Delsarte–Yudin and Cohn–Woo three-point bounds for 52 axes on ℝP⁹ with the Riesz repulsion 1/r⁸

N = 52 undirected axes in ℝ¹⁰ act as classical particles. Two at an angle θ have the distance r = sin θ. The energy E sums 1/r⁸ over all 1326 pairs, and E₀ is its minimum.

Bounds are rounded outwards (lower ones down, upper ones up). The percentages that pairs and triples leave or close come from the printed bounds.

With t = cos²θ, a pair has f(t) = 1/(1 − t)⁴. The zonal polynomials of ℝP⁹ are P₁ = (10t − 1)/9, P₂ = (56t² − 24t + 1)/33, P₃ = (1344t³ − 1120t² + 210t − 5)/429, P₄ = (8448t⁴ − 10752t³ + 4032t² − 448t + 7)/1287, … By the addition theorem, each structure factor S_k = 1 + (1/26) Σ_pairs P_k(t) is a sum of squares. For h = Σ c_k P_k,
E = 1352 c₀ − 26 h(1) + Σ_pairs (f − h) + 26 Σ_(k≥1) c_k S_k,
so E₀ ≥ 1352 c₀ − 26 h(1) if h ≤ f and c₁, c₂, … ≥ 0.

Where should h touch f? The uniform moments are ⟨t^j⟩ = 1/10, 1/40, … If S₁ to S_m vanished, a particle's 51 partners would have Σ t^j = 52⟨t^j⟩ − 1 = 21/5, 3/10, … up to j = m. Rule m, the Gauss or Radau quadrature for these sums, puts w partners at each root t of a polynomial. As f's derivatives are nonnegative, its Hermite interpolant there is an h ≤ f. Each has c_k ≥ 0, and proves E₀ ≥ 26 Σ w f. The last column is the rule's own 1 + Σ w P_(m+1)(t), which no real configuration can make negative. All entries are calculated from the unrounded t and w.
m | polynomial | t (w) | f(t) | lower bound | S_(m+1)
1 | 85t − 7 | 0.082 (51) | 1.410 | 1869.9 | 0.078
At m = 2 the rule needs w = −7.8 at t = 0. Rule 1 has S₃ = 1.6, S₄ = 0.68, S₅ = 1.1, S₆ = 0.98, S₇ = 0.97, and nothing negative up to k = 12, so by duality those degrees add nothing.

The tangent at t = 0.08 is, to 4 decimals,
h = 1.3959 + 6.0691(t − 0.08)
= 0.9104 + 6.0691t
= 1.5173 + 5.4621 P₁.
Here f − h = (t − 0.08)² f⁽²⁾(ξ)/2 ≥ 0, h(1) = 6.9794 and E₀ ≥ 1869.

Rule 1 needs equiangular axes with Σ_z (x·z)(z·y) = (26/5) x·y. Among the 50 triangles on a pair, positive minus negative products of cosines would number (16/5)/√t = 11.1509, so 30.5755 would be positive, which isn't an integer. About one particle, each of its partners would see others at azimuthal cosines 0.223 (×30.575), −0.402 (×19.425), so (from the unrounded values) their structure factors on S⁸ would start 0, 0, 0.1, 0.07, 1.86, 1.58.

For three distinct particles x, y, z let u = x·y, v = x·z, p = y·z − uv and q = (1 − u²)(1 − v²). The zonal polynomials of the azimuths about x become Q₀ = 1, Q₁ = p, Q₂ = (9p² − q)/8, Q₃ = (11p³ − 3pq)/8, Q₄ = (143p⁴ − 66p²q + 3q²)/80, Q₅ = (39p⁵ − 26p³q + 3pq²)/16, … Averaged over triples, for i, j of the parity of k, M_k[i, j] = 50⟨u^i v^j Q_k⟩ + ⟨u^(i+j) (1 − u²)^k⟩ is positive semidefinite, by the same addition theorem, and the Gram determinant requires q ≥ p². A semidefinite program adds this up to total degree D, and interval arithmetic verifies its bound (D = 20 lost precision and is left out).
D | moments | nearest shells t (w) with w > 0.06, uncertified | lower bound | seconds
8 | 14 | 0.08 (51) | no gain | 0.3
12 | 33 | 0.08 (51) | no gain | 0.5
16 | 63 | 0.08 (51) | no gain | 1.5

The best of 1000 numerical descents has, numerically, 5 kinds of site (16 + 16 + 8 + 8 + 4), with t from 0.007 to 0.173. Its verified energy gives 1869.9 ≤ E₀ ≤ 1892.8. Pairs alone leave 1.2% of the upper bound. Triples close 0% of that at D = 8, 0% at D = 12 and 0% at D = 16, leaving 1.2%.